Slowest relaxation of a stirred mixture of 3 species

N particles react by
2A ⇌ A + B, k = 9 forward, 6 back
A + B ⇌ 2B, k = 3 forward, 2 back
A + C ⇌ B + C, k = 6 forward, 4 back
at rates k·nn′/N, or k·n(n − 1)/N for like reactants. Bound the master equation's least nonzero decay rate Δ, over all compositions, as N → ∞.

All bounds are rounded outwards (lower ones down, upper ones up). The percentage width comes from the printed bounds.

Write dp/dt = −Hp/N. Detailed balance holds at A:B:C = 2:3:2, so H is similar to a sum of positive terms hᵢⱼ, one for each pair of particles. It conserves n(C). Two particles: H = [[18,−6,0], [−18,9,−4], [0,−3,4]] on AA,AB,BB; H = [[6,−4], [−6,4]] on AC,BC; and H = 0 on any other pair. So a pair term has norm 25.

Upper bounds. The fractions obey a′ = −9a² + 3ab − 6ac + 2b² + 4bc, b′ = 9a² − 3ab + 6ac − 2b² − 4bc, c′ = 0. Near an equilibrium, linear observables are eigenfunctions up to an error of order 1/√N, so each nonzero eigenvalue x of the linearized dynamics is at least Δ. Among the species present, its matrix is minus the Jacobian. For absent species it is instead minus the rate matrix of one such particle in that background, which counts as lost when a reaction leaves two of them. A search for equilibria with low x gave these examples. By composition A:B:C,
0:0:1 has [[6,−4,0], [−6,4,0], [0,0,0]], x²(x − 10) = 0, so Δ ≤ 10.
2:3:0 has [[27,−18,0], [−27,18,0], [0,0,0]]/5, x²(x − 9) = 0, so Δ ≤ 9.
6:9:1 has [[87,−58,0], [−87,58,0], [0,0,0]]/16, x²(16x − 145) = 0, so Δ ≤ 145/16.
2:3:2 has [[39,−26,0], [−39,26,0], [0,0,0]]/7, x²(7x − 65) = 0, so Δ ≤ 65/7.
2:3:4 has [[51,−34,0], [−51,34,0], [0,0,0]]/9, x²(9x − 85) = 0, so Δ ≤ 85/9.

Lower bounds. H² sums products of pair terms that coincide (≥ 0), share one particle (T) or are disjoint (R ≥ 0). If T + tR ≥ κH for n particles and some fixed t, averaging over the n-subsets of N particles gives T + tR(n − 3)/(N − 3) ≥ κH(N − 2)/(n − 2). For large N the left side is at most H², so Δ ≥ κ/(n − 2). For n = 3, κ is the least generalized eigenvalue away from the zero mode. On the classes of connected states on which H acts:
AAA,AAB,ABB,BBB: H = [[54,−12,0,0], [−54,36,−16,0], [0,−24,22,−12], [0,0,−6,12]], T = [[2268,−756,168,0], [−3402,1494,−552,120], [1134,−828,510,−252], [0,90,−126,132]], 4κ³ − 293κ² + 5109κ − 21420 = 0, κ = 6.228
AAC,ABC,BBC: H = [[30,−10,0], [−30,19,−12], [0,−9,12]], T = [[648,−288,96], [−864,468,−240], [216,−180,144]], 5κ² − 168κ + 1008 = 0, κ = (84 − 12√14)/5
ACC,BCC: H = [[12,−8], [−12,8]], T = [[120,−80], [−120,80]], κ = 10
So Δ ≥ 6.22.
For n = 4, t = 1, κ is the least generalized eigenvalue away from the zero mode. On the classes of connected states on which H acts:
AAAA,AAAB,AABB,ABBB,BBBB: H = [[108,−18,0,0,0], [−108,81,−28,0,0], [0,−63,58,−30,0], [0,0,−30,39,−24], [0,0,0,−9,24]], T + R = [[11016,−2916,480,0,0], [−17496,8370,−3192,768,0], [6480,−7182,4764,−2268,576], [0,1728,−2268,1950,−1200], [0,0,216,−450,624]], κ = 13.35
AAAC,AABC,ABBC,BBBC: H = [[72,−16,0,0], [−72,52,−24,0], [0,−36,36,−24], [0,0,−12,24]], T + R = [[4860,−1620,360,0], [−7290,3726,−1656,504], [2430,−2484,1878,−1164], [0,378,−582,660]], 4κ³ − 554κ² + 21048κ − 207765 = 0, κ = 15.46
AACC,ABCC,BBCC: H = [[42,−14,0], [−42,29,−20], [0,−15,20]], T + R = [[1680,−752,256], [−2256,1328,−768], [576,−576,512]], 35κ² − 2296κ + 29696 = 0, κ = 17.72
ACCC,BCCC: H = [[18,−12], [−18,12]], T + R = [[360,−240], [−360,240]], κ = 20
So Δ ≥ 6.67.

Lower bounds on Δ as n grows. Knabe's version uses only the n-particle gap ε and the pair term's norm, and the other columns are κ/(n − 2):
n | largest matrix | gap ε of H ≥ | Knabe (ε − 25)/(n − 2) | t = 0 | t = 1 | t = 100 | seconds
3 | 4 | 13.44 | none | 6.22 | 6.22 | 6.22 | 0.02
4 | 5 | 21.7 | none | 6.24 | 6.67 | 8.88 | 0.03
5 | 6 | 30.39 | 1.79 | 6.25 | 7.02 | 8.941 | 0.04
7 | 8 | 48.24 | 4.648 | 6.26 | 7.50 | 8.971 | 0.06
10 | 11 | 75.29 | 6.28 | 6.26 | 7.92 | 8.984 | 0.08
15 | 16 | 120.4 | 7.33 | 6.27 | 8.27 | 8.9909 | 0.1
25 | 26 | 210.5 | 8.06 | 6.27 | 8.56 | 8.9950 | 0.2

So 8.9950 ≤ Δ ≤ 9, a width of 0.056% of the upper bound. A worst state (uncertified) at n = 25, t = 100 has mean composition 41:59:≈0%, against 40:60:0% for the best equilibrium above.